Proving Temple's hypothesis for ¹A₁, ³A₁ and ³B₂ in HeH₃³⁺ (triangle with a tail, R = 1.5 bohr)

Two electrons move in the continuum around fixed nuclei: H(1), H(2) and He form an equilateral triangle of side R, and H(3) is a distance R beyond He, on the line from the triangle's centre, where R = 1.5. In atomic units Ĥ = h₁ + h₂ + 1/r₁₂, with h = −∇²/2 − 1/r_H(1) − 1/r_H(2) − 2/r_He − 1/r_H(3). Energies omit the nuclear repulsion, 1/1.5 + 3·2/1.5 + 2·1/2.898 ≈ 5.357. The point group is C2v, with H(1) at (0, 0.75, −1.08), H(2) at (0, −0.75, −1.08), He at (0, 0, 0.22) and H(3) at (0, 0, 1.72). In each of the sectors ¹A₁ (totally symmetric), ³A₁ and ³B₂ (transforming like y), the levels are E₀ ≤ E₁ ≤ …, with each multiplet counted once. How much repulsion must a bound on E₁ keep for Temple's inequality to bound E₀?

Bounds are rounded outwards (lower ones and ρ down, upper ones up). Gaps and widths come from the printed numbers, and the gaps are rounded up.

For a normalized ψ of K symmetrized correlated Gaussians, λ = ⟨Ĥ⟩ is an upper bound and r = (Ĥ − λ)ψ is the residual. If λ < ρ ≤ E₁, then (Ĥ − E₀)(Ĥ − ρ) ≥ 0, which gives Temple's E₀ ≥ λ − ‖r‖²/(ρ − λ). Even with half its kinetic energy, h is certified to stay above −6.4. So with T the electrons' kinetic energy and any s > 0, Ĥ + c ≥ (T + s)/2 for c = 12.8 + s/2. Dividing the product by Ĥ + c discounts the residual's short wavelengths, and gives the weighted bound E₀ ≥ λ − μ(ρ + c)/(ρ − λ) for a certified μ ≥ 2⟨r|(T + s)⁻¹|r⟩. Both norms are rounded up far enough to cover the rounding of λ.

The states of h below −0.58 are counted by the eigenvalues above 1 of its Birman–Schwinger kernel. Expanding that in 2024 Sturmians, with a bound on the rest, shows that eigenvalue number 31 is at most 0.965, so there are only 30: 13×a₁ + 7×b₂ + 7×b₁ + 3×a₂. Gaussian orbitals |i⟩ approximate those, and b₂ + 3×a₁ + 2×b₁ more, marked °, allow for correlation. Bounds on their residuals prove h ≥ Σ eᵢ|i⟩⟨i| − 0.58(1 − P), where P projects on all 36. These are the main ones used below, with their radius about the centre of charge, their mean inverse distance from each kind of centre (which shows where they sit) and their e:

orbital | √⟨r²⟩ | ⟨1/r_H(1)⟩ | ⟨1/r_He⟩ | ⟨1/r_H(3)⟩ | e
1a₁ | 0.867 | 0.72 | 1.98 | 0.64 | −4.026
2a₁ | 1.56 | 0.92 | 0.82 | 0.62 | −2.620
1b₂ | 1.67 | 0.83 | 0.71 | 0.42 | −2.174
3a₁ | 2.03 | 0.49 | 0.85 | 1.03 | −2.024
2b₂ | 2.3 | 0.57 | 0.55 | 0.52 | −1.443
4a₁ | 2.4 | 0.48 | 0.52 | 0.51 | −1.424
5a₁ | 3.1 | 0.48 | 0.45 | 0.33 | −1.221
3b₂ | 3.5 | 0.38 | 0.40 | 0.29 | −1.072
7a₁ | 4.0 | 0.28 | 0.41 | 0.42 | −0.997
4b₂ | 3.6 | 0.36 | 0.35 | 0.38 | −0.851
5b₂ | 4.5 | 0.30 | 0.29 | 0.28 | −0.779
11a₁ | 5.5 | 0.28 | 0.27 | 0.21 | −0.705
13a₁ | 6.5 | 0.19 | 0.25 | 0.24 | −0.604
8b₂° | 2.9 | 0.84 | 0.80 | 0.43 | −0.360
15a₁° | 2.8 | 0.73 | 1.00 | 0.52 | −0.282
16a₁° | 3.0 | 0.51 | 1.89 | 0.65 | −0.014

Without repulsion a configuration has its bare energy, the sum of its e. A state with an electron outside P is only known to lie above −4.026 − 0.58 = −4.606, a ceiling on every bound from these orbitals. Bazley's projection restores part of the repulsion: by Cauchy–Schwarz, 1/r₁₂ is at least the operator that is (Q r₁₂ Q)⁻¹ on a set Q of configurations and 0 elsewhere, so that replacement lowers every level. A bound is set either by an eigenvalue of the matrix inside Q or by something left outside. Q starts from the lowest two configurations. Each later step adds the lowest one outside if that holds the bound down, and otherwise the one that gains most at that step. The first few give a certificate: with their bare energies D on a diagonal and a rounded matrix M ≥ Q r₁₂ Q, completing squares in D + M⁻¹ − x leaves as many negative ones as there are eigenvalues below x. That is done with the exact M⁻¹ and shown rounded, without terms under 0.0005, and rounding M and x can leave it a little below the table's row for the same configurations. The conclusions use each table's last row, and not these short certificates. Each table also shows how far below λ the two bounds on E₀ fall with that ρ, rounded up.

¹A₁ has 16·17/2 (a₁⊗a₁) + 8·9/2 (b₂⊗b₂) + 9·10/2 (b₁⊗b₁) + 3·4/2 (a₂⊗a₂) = 223 configurations. With K = 256 (44 s), λ = −6.9457422, ‖r‖² = 0.0666, s = 2, c = 13.8 and μ = 3.83×10⁻⁶.

added to Q | its bare energy | ρ set by | ρ | ρ − λ | Temple gap | weighted gap
nothing |  | 1a₁ 2a₁ | −6.646 | 0.2997422 | 0.223 | 0.0000915
(1a₁)² | −4.026 − 4.026 = −8.052 | 1a₁ 2a₁ | −6.646 | 0.2997422 | 0.223 | 0.0000915
1a₁ 2a₁ | −4.026 − 2.620 = −6.646 | 1a₁ 3a₁ | −6.050 | 0.8957422 | 0.0744 | 0.0000332
1a₁ 3a₁ | −4.026 − 2.024 = −6.050 | Q's matrix | −5.972 | 0.9737422 | 0.0684 | 0.0000308
1a₁ 5a₁ | −4.026 − 1.221 = −5.247 | Q's matrix | −5.953 | 0.9927422 | 0.0671 | 0.0000303
1a₁ 15a₁° | −4.026 − 0.282 = −4.308 | Q's matrix | −5.945 | 1.0007422 | 0.0666 | 0.0000301
1a₁ 11a₁ | −4.026 − 0.705 = −4.731 | Q's matrix | −5.936 | 1.0097422 | 0.0660 | 0.0000299
all 223 |  | Q's matrix | −5.898 | 1.0477422 | 0.0636 | 0.0000289

Dropping the repulsion already gives ρ > λ. For the first three, with x = −5.973:

rows of M | rows of M⁻¹, to four decimals | diagonal of D + M⁻¹ − x
1.093  −0.140  −0.344 | 0.9805  0.0890  0.1722 | −1.0985
−0.140  1.515  0.014 | 0.0890  0.6682  0.0109 | −0.0048
−0.344  0.014  1.951 | 0.1722  0.0109  0.5429 | 0.4659

The quadratic form is about −1.098(v₁ − 0.081v₂ − 0.157v₃)² + 0.493(v₃ + 0.050v₂)² + 0.0012v₂². Outside Q nothing is below 1a₁ 4a₁ at −5.450, so E₁ ≥ −5.973, against the table's −5.972.

³A₁ has 16·15/2 (a₁⊗a₁) + 8·7/2 (b₂⊗b₂) + 9·8/2 (b₁⊗b₁) + 3·2/2 (a₂⊗a₂) = 187 configurations. With K = 256 (52 s), λ = −6.044309, ‖r‖² = 0.0777, s = 2, c = 13.8 and μ = 7.21×10⁻⁶.

added to Q | its bare energy | ρ set by | ρ | ρ − λ | Temple gap | weighted gap
nothing |  | 1a₁ 3a₁ | −6.050 | −0.005691 | no bound | no bound
1a₁ 2a₁ | −4.026 − 2.620 = −6.646 | 1a₁ 3a₁ | −6.050 | −0.005691 | no bound | no bound
1a₁ 3a₁ | −4.026 − 2.024 = −6.050 | Q's matrix | −5.560 | 0.484309 | 0.161 | 0.000123
1a₁ 7a₁ | −4.026 − 0.997 = −5.023 | Q's matrix | −5.551 | 0.493309 | 0.158 | 0.000121
1a₁ 16a₁° | −4.026 − 0.014 = −4.040 | Q's matrix | −5.545 | 0.499309 | 0.156 | 0.000120
1a₁ 13a₁ | −4.026 − 0.604 = −4.630 | Q's matrix | −5.539 | 0.505309 | 0.154 | 0.000118
2a₁ 3a₁ | −2.620 − 2.024 = −4.644 | Q's matrix | −5.537 | 0.507309 | 0.154 | 0.000118
all 187 |  | Q's matrix | −5.523 | 0.521309 | 0.150 | 0.000115

In this order it takes two configurations to lift ρ above λ. For the first three, with x = −5.552:

rows of M | rows of M⁻¹, to four decimals | diagonal of D + M⁻¹ − x
1.850  −0.010  0.010 | 0.5406  0.0024  −0.0011 | −0.5534
−0.010  2.041  −0.463 | 0.0024  0.5040  0.0620 | 0.0060
0.010  −0.463  3.763 | −0.0011  0.0620  0.2734 | 0.8024

The quadratic form is about 0.802(v₃ − 0.001v₁ + 0.077v₂)² − 0.553(v₁ − 0.004v₂)² + 0.0013v₂². Outside Q nothing is below 1a₁ 4a₁ at −5.450, so E₁ ≥ −5.552, against the table's −5.551.

³B₂ has 16·8 (a₁⊗b₂) + 9·3 (b₁⊗a₂) = 155 configurations. With K = 256 (48 s), λ = −5.609258, ‖r‖² = 0.0713, s = 2, c = 13.8 and μ = 1.15×10⁻⁵.

added to Q | its bare energy | ρ set by | ρ | ρ − λ | Temple gap | weighted gap
nothing |  | 1a₁ 2b₂ | −5.469 | 0.140258 | 0.509 | 0.000684
1a₁ 1b₂ | −4.026 − 2.174 = −6.200 | 1a₁ 2b₂ | −5.469 | 0.140258 | 0.509 | 0.000684
1a₁ 2b₂ | −4.026 − 1.443 = −5.469 | 1a₁ 3b₂ | −5.098 | 0.511258 | 0.140 | 0.000196
1a₁ 3b₂ | −4.026 − 1.072 = −5.098 | Q's matrix | −5.027 | 0.582258 | 0.123 | 0.000174
1a₁ 5b₂ | −4.026 − 0.779 = −4.805 | Q's matrix | −5.020 | 0.589258 | 0.121 | 0.000172
1a₁ 8b₂° | −4.026 − 0.360 = −4.386 | Q's matrix | −5.015 | 0.594258 | 0.120 | 0.000171
2a₁ 4b₂ | −2.620 − 0.851 = −3.471 | Q's matrix | −5.014 | 0.595258 | 0.120 | 0.000170
all 155 |  | Q's matrix | −5.004 | 0.605258 | 0.118 | 0.000168

Dropping the repulsion already gives ρ > λ. For the first three, with x = −5.027:

rows of M | rows of M⁻¹, to four decimals | diagonal of D + M⁻¹ − x
1.880  −0.048  −0.399 | 0.5460  0.0142  0.0645 | −0.6270
−0.048  2.259  −0.092 | 0.0142  0.4435  0.0137 | 0.0015
−0.399  −0.092  3.399 | 0.0645  0.0137  0.3021 | 0.2311

The quadratic form is about −0.627(v₁ − 0.023v₂ − 0.103v₃)² + 0.238(v₃ + 0.064v₂)² + 0.0009v₂². Outside Q nothing is below 1a₁ 4b₂ at −4.877, so E₁ ≥ −5.027.

Below, E₀ is enclosed by λ and the smallest gap. Separate Ritz calculations bound E₁ from above. The width of E₀'s enclosure is given relative to the ionization energy (the ion's ground energy, from a separate trial function, less this level's upper bound: −4.024 + 6.945 = 2.921 for ¹A₁, −4.024 + 6.044 = 2.020 for ³A₁, −4.024 + 5.609 = 1.585 for ³B₂).

sector | leading configurations of E₀ → E₁ (uncertified) | E₀ | width | E₁ | E₁ − E₀
¹A₁ | (1a₁)² (94%) → 1a₁ 2a₁ (93%) | [−6.9457711, −6.9457422] | 0.00099% | [−5.898, −5.853] | [1.047, 1.093]
³A₁ | 1a₁ 2a₁ (98%) → 1a₁ 3a₁ (98%) | [−6.044424, −6.044309] | 0.0057% | [−5.523, −5.506] | [0.521, 0.539]
³B₂ | 1a₁ 1b₂ (98%) → 1a₁ 2b₂ (94%) | [−5.609426, −5.609258] | 0.011% | [−5.004, −4.982] | [0.605, 0.628]

The lowest triplet is ³A₁, as the same methods give ³B₂ ≥ −5.609426, ³B₁ ≥ −5.394 and ³A₂ ≥ −4.812.